Certifying the spin gap of 2,2′-bipyrrole in the Hubbard model

The molecule is C₈H₈N₂, with the SMILES c1c[nH]c(-c2ccc[nH]2)c1. Its 10 heavy atoms, numbered in that order, have one π orbital each, and the 11 bonds are 1–2–…–9, 1–10, 4–10 and 5–9. The Hamiltonian is H = −t Σ hᵢⱼ + Σ εᵢnᵢ + U Σ nᵢ↑nᵢ↓, where hᵢⱼ = Σσ (c†ᵢσ cⱼσ + h.c.) hops along a bond. Here t = 1 and U = 4, so energies are in units of t. The site energy εᵢ is −3.5 on nitrogens 3 and 9, and 0 elsewhere.

For 12 π electrons in this finite lattice model, E(S) is the lowest energy with total spin S. Which spin lies lowest, and by how much?

Bounds are rounded outwards (lower ones down, upper ones up). Gaps and percentages come from the rounded numbers.

The Hückel levels are −4.120, −3.988, −1.573, −1.378, −1, −0.334, 0.650, 1.273, 1.543 and 1.927, so 12 free electrons close a shell below a gap of 0.984. Atom by atom, the frontier orbitals are (0.19, 0.45, −0.04, −0.32, 0.32, 0.39, −0.19, −0.45, 0.04, −0.39) at −0.334 and (0.10, −0.44, 0.19, −0.34, −0.34, 0.38, 0.10, −0.44, 0.19, 0.38) at 0.650. The table has the first four of the five possible spins.

S | multiplets | free electrons | E(S) ≤ (Lanczos vector)
0 | 13,860 | −24.79 | −11.638
1 | 20,790 | −23.80 | −11.065
2 | 8,250 | −21.53 | −9.934
3 | 1,155 | −18.61 | −8.623

The trial states suggest Δ = E(1) − E(0) ≈ 0.573, but a positive lower bound on Δ needs a lower bound on E(1) above −11.638. We minimize ⟨H⟩ over moments for which ⟨A†B⟩ is a positive semidefinite matrix, and verify the dual solution in interval arithmetic. The sector enters as ⟨A†Z⟩ = 0 for Z = Σnᵢ − 12 and the total Sᶻ − S and S⁺, which annihilate a multiplet's top state. Moments are averaged over the symmetry (1↔7, 2↔8, 3↔9, 4↔5, 6↔10). Rung 0 draws A and B from 1, cᵢσ, nᵢ, nᵢ↑nᵢ↓, cᵢ↑cᵢ↓ and the spins Sᵢ, and each later rung adds a family, all together with adjoints, spin-rotated images and i ↔ j.

rung | added | moments | seconds | E(0) ≥ | E(1) ≥ | Δ ≥ | Δ ≤
0 | – | 180 and 325 | 0.2 | −16.785 | −15.799 | −4.161 | 5.720
1 | nᵢ↓cᵢ↑ on the 10 atoms | 250 and 465 | 0.3 | −12.324 | −11.844 | −0.206 | 1.259
2 | Sᶻᵢcⱼ↑ + S⁻ᵢcⱼ↓ on the 11 bonds | 534 and 1054 | 1.8 | −11.921 | −11.372 | 0.266 | 0.856
3 | Sᶻᵢcₖ↑ + S⁻ᵢcₖ↓ on the 14 pairs i, k two bonds apart | 1131 and 2386 | 16 | −11.785 | −11.284 | 0.354 | 0.720
4 | c†ⱼ↓cᵢ↑cᵢ↓ on the 11 bonds | 1764 and 3700 | 36 | −11.772 | −11.264 | 0.374 | 0.707
5 | c†ᵢσ cⱼσ′ and cᵢσ cⱼσ′ on the 11 bonds | 2018 and 4394 | 50 | −11.755 | −11.238 | 0.400 | 0.690

Rung 2 is the first to prove Δ > 0, and the last bracket is 51% as wide as the expected gap. For the other spins, rung 1 without the condition on S⁺ gives E(S) ≥ −10.681 for all S ≥ 2. So the ground state is a singlet, and these bounds put every other spin at least 0.400 higher. The differences of each rung's two lower bounds, 0.480, 0.549, 0.501, 0.508 and 0.517 from rung 1 on, are only estimates. At rung 2, a rotation-invariant mixture with only ⟨S²⟩ ≥ 2 has 534 moments and gives E(1) ≥ −11.930, a loss of 0.558. Keeping Sᶻ = 1 but dropping the condition on S⁺ gives −11.374, a loss of 0.002.

Some uncertified moments at rung 5, beside the symmetry-averaged trial states', are:

moment | S = 0, optimum | S = 0, trial | S = 1, optimum | S = 1, trial
⟨Sᶻ₁⟩ | 0.000 | 0.000 | −0.016 | −0.059
⟨Sᶻ₂⟩ | 0.000 | 0.000 | 0.237 | 0.256
⟨Sᶻ₃⟩ | 0.000 | 0.000 | 0.025 | 0.023
⟨Sᶻ₄⟩ | 0.000 | 0.000 | 0.099 | 0.090
⟨Sᶻ₆⟩ | 0.000 | 0.000 | 0.155 | 0.190
⟨h₁₂⟩ | 1.230 | 1.272 | 0.985 | 1.010
⟨h₁,₁₀⟩ | 0.938 | 0.898 | 1.056 | 1.062
⟨h₂₃⟩ | 0.672 | 0.669 | 0.565 | 0.546
⟨h₃₄⟩ | 0.661 | 0.657 | 0.551 | 0.530
⟨h₄₅⟩ | 0.754 | 0.665 | 1.016 | 1.078
⟨h₄,₁₀⟩ | 1.165 | 1.206 | 0.804 | 0.714
electrons per orbital at −1.000 | 1.791 | 1.783 | 1.713 | 1.712
electrons per orbital at −0.334 | 1.658 | 1.691 | 1.154 | 1.109
electrons per orbital at 0.650 | 0.330 | 0.311 | 0.839 | 0.898
electrons per orbital at 1.273 | 0.220 | 0.224 | 0.295 | 0.291